A Delsarte–Yudin test of an eigenspace embedding of the dual polar graph of O⁺(6, 2) as a ground state of −r on S¹³

N = 30 classical particles lie on the unit sphere in ℝ¹⁴, and r is the chord between two. The energy E sums −r over all 435 pairs, and E₀ is its minimum. The candidate is the vertices of the dual polar graph of O⁺(6, 2), which is distance-regular with intersection array {7, 6, 4; 1, 3, 7}, projected on the eigenspace 2 of its adjacency matrix and normalized.

Bounds are rounded outwards (lower ones down, upper ones up). Unlike other decimals, differences from a bound (also as percentages) use its printed value.

A vertex has 7, 14, 8 others at graph distances 1, 2, 3. The eigenvalue equation for the inner products t_i at distance i reads 7t₁ = 2, 1 + 6t₂ = 2t₁, 3t₁ + 4t₃ = 2t₂, so they are 2/7, −1/14, −1/4. Their squares sum to 15/7 over all vertices, which confirms the dimension 30/(15/7) = 14.

With t = x·y = 1 − r²/2, a pair has f(t) = −(2 − 2t)^(1/2). The zonal polynomials of S¹³ are P₁ = t, P₂ = (14t² − 1)/13, P₃ = (16t³ − 3t)/13, P₄ = (96t⁴ − 32t² + 1)/65, P₅ = (24t⁵ − 12t³ + t)/13, … Decimals are calculated from unrounded values, and then rounded.
t | partners n | f | P₂ | P₃ | P₄ | P₅
−1/4 | 8 | −1.581139 | −1/104 | 1/26 | −1/104 | −11/1664
−1/14 | 14 | −1.46385 | −1/14 | 11/686 | 31/2401 | −347/67228
2/7 | 7 | −1.195229 | 1/91 | −166/4459 | −467/31213 | 866/218491
So E/N = ½ Σ n f = −20.75481. The candidate's structure factors S_k = 1 + Σ n P_k are S₁ = 0, S₂ = 0, S₃ = 810/637, S₄ = 4455/4459, S₅ = 64395/71344, so it's a 2-design. Any configuration's S_k are sums of squares, and for h = Σ c_k P_k,
2E/N = 30c₀ − h(1) + Σ n (f − h) + Σ_(k≥1) c_k S_k.
A bound needs h ≤ f and c₁, c₂, … ≥ 0.

Interpolating f at its own −1/4, −1/4, −1/14, −1/14, 2/7, 2/7 gives Newton coefficients −1.581139, 0.6324555, 0.1364233, 0.06121195, 0.04558453, 0.04022216, and h = −1.400797 + 0.7258133 P₁ + 0.1825445 P₂ + 0.08842579 P₃ + 0.04059087 P₄ + 0.021787 P₅. It proves E₀/N ≥ −20.8412, and misses the candidate by (c₃S₃ + c₄S₄ + c₅S₅)/2 ≈ 0.086.

In an ideal 3-design, the 29 partners would have Σt = −1, Σt² = 8/7, Σt³ = −1. Gauss quadrature puts them at the roots of 105t² + 91t − 1, that is at −0.8775, 0.0109, with weights 1.48, 27.52. Let h touch f nearby. The divided differences of f at −4/5, −4/5, 0, 0 are
order 0: −1.897367, −1.897367, −1.414214, −1.414214
order 1: 0.5270463, 0.6039413, 0.7071068
order 2: 0.09611877, 0.1289569
order 3: 0.04104761
Newton's products expand as
t + 4/5 = 4/5 + P₁
(t + 4/5)² = 249/350 + (8/5) P₁ + (13/14) P₂
(t + 4/5)²t = 4/35 + (331/400) P₁ + (52/35) P₂ + (13/16) P₃
So h = −1.402657 + 0.7148032 P₁ + 0.1502382 P₂ + 0.03335119 P₃. The slack f − h = (t + 4/5)²t² f⁽⁴⁾(ξ)/24 is nonnegative, like every derivative of f. Hence E₀/N ≥ (30c₀ − h(1))/2 ≈ (30 × (−1.402657) − (−0.504264))/2, and
−20.7878 ≤ E₀/N ≤ −20.7548.

These bounds differ by 0.0330, which is 7.4% of the 0.445 saved over random positions. Of the slack, 4.6% comes from t = −1/4, 1.3% from t = −1/14, 29.7% from t = 2/7 and 64.4% from S₃. The candidate is not a ground state: numerical descent reaches a verified E/N ≤ −20.7863, which is below the candidate's E/N by 0.0315, or 95% of the gap. So −20.7878 ≤ E₀/N ≤ −20.7863.

Lower degrees give −20.86 (degree 1, contacts at −0.034) and −20.791 (degree 2, contacts at −1, 0.005).